8 repelling beads joined by 9 springs

Classical beads a to h move in three dimensions. Each of the springs ab, bc, cd, ce, cf, de, ef, eg, gh has the energy r²/2, and each of the 28 pairs of beads adds 1/r, r being their distance. Springs can cross. Enclose the lowest energy E₀.

Bounds are rounded outwards (lower ones down, upper ones up), the best c down, and energies in other dimensions up. Gaps come from the printed bounds.

For any w > 0, 1/r ≥ m(w) − wr²/2 with m = (3/2)w^(1/3), and equality at w = 1/r³. Giving each pair a weight w leaves Σ m(w) plus a quadratic form in the positions, with the matrix Ω = L − L(w), where L is the springs' graph Laplacian and L(w) that of the weights. So Ω ⪰ 0 proves E₀ ≥ Σ m(w).

Equal weights. The degrees are 1, 2, 4, 2, 4, 2, 2, 1, and det(λ − L) = λ(λ − 2)(λ³ − 8λ² + 15λ − 4)(λ³ − 8λ² + 17λ − 8). Its lowest nonzero root, 0.3187, must cover the eigenvalue 8w of L(w), so w = 0.03983 (rounded down) and E₀ ≥ 14.34.

Paths. There are 9, 9, 7, 2, 1 pairs at graph distances D = 1, 2, 3, 4, 5. Try w = c/D³. By Cauchy–Schwarz a pair's r² is at most D times the sum of r² along a shortest path, so it loads each spring there by c/D², shared equally among such paths. The loads, divided by c, are
bc eg: 1 + 4/4 + 4/9 + 2/16 + 1/25 = 2.6094
ce: 1 + 2/4 + 3/9 + 2/16 + 1/25 = 1.9983
ab gh: 1 + 1/4 + 3/9 + 1/16 + 1/25 = 1.6858
cd cf de ef: 1 + (3/2)/4 + 1/9 = 1.4861
Loads up to 1 keep Ω ⪰ 0, so c ≈ 0.3832. The unrounded c gives m ≈ 1.0895, 0.5448, 0.3632, 0.2724, 0.2179 and E₀ ≥ 18.01. Testing Ω directly allows c = 0.4772, for 19.37.

Free weights. E is convex in the Gram matrix of the beads, so its minimum in 7 dimensions is easy to find, and its unrounded distances give the best w, here rounded down.
pairs | D | r | w | m
ab gh | 1 | 1.167 | 0.629 | 1.28521
bc eg | 1 | 1.467 | 0.316 | 1.02169
cd cf de ef | 1 | 1.113 | 0.724 | 1.34691
ce | 1 | 1.294 | 0.461 | 1.15875
ac eh | 2 | 2.634 | 0.0547 | 0.56940
bd bf dg fg | 2 | 2.300 | 0.0822 | 0.65220
be cg | 2 | 2.761 | 0.0475 | 0.54324
df | 2 | 1.812 | 0.168 | 0.82768
ad af dh fh | 3 | 3.404 | 0.0253 | 0.44035
ae ch | 3 | 3.928 | 0.0164 | 0.38110
bg | 3 | 4.228 | 0.0132 | 0.35450
ag bh | 4 | 5.395 | 0.00636 | 0.27791
ah | 5 | 6.562 | 0.00353 | 0.22839
Ω has the diagonal 0.239, 0.824, 1.656, 0.169, 1.656, 0.169, 0.824, 0.239, and exact elimination finds only the positive pivots 0.239, 0.249, 0.200, 0.106, 0.150, 0.002, 0.009. So E₀ ≥ 20.4842. Weights of 14 digits (<0.01 s) give 20.491576, and with the best of 150 descents in 3D,
20.491576 ≤ E₀ ≤ 20.491577.

Relative to the upper bound, the gap is 30% with equal weights, 12% with paths, 5.5% with the best c and under 0.0001% with free weights. The relaxed optimum spans 2 dimensions (numerically), with Σx² = 31.3, 1.64 along its principal axes. In a ground state the form ½ Σ Ω_ij x_i·x_j of the 14-digit weights can't exceed their gap, 1×10⁻⁶. Past its lowest 3, the eigenvalues of that Ω exceed 0.029, so the squared distances from a plane sum to at most 7×10⁻⁵. In 1D the best found is 27.388.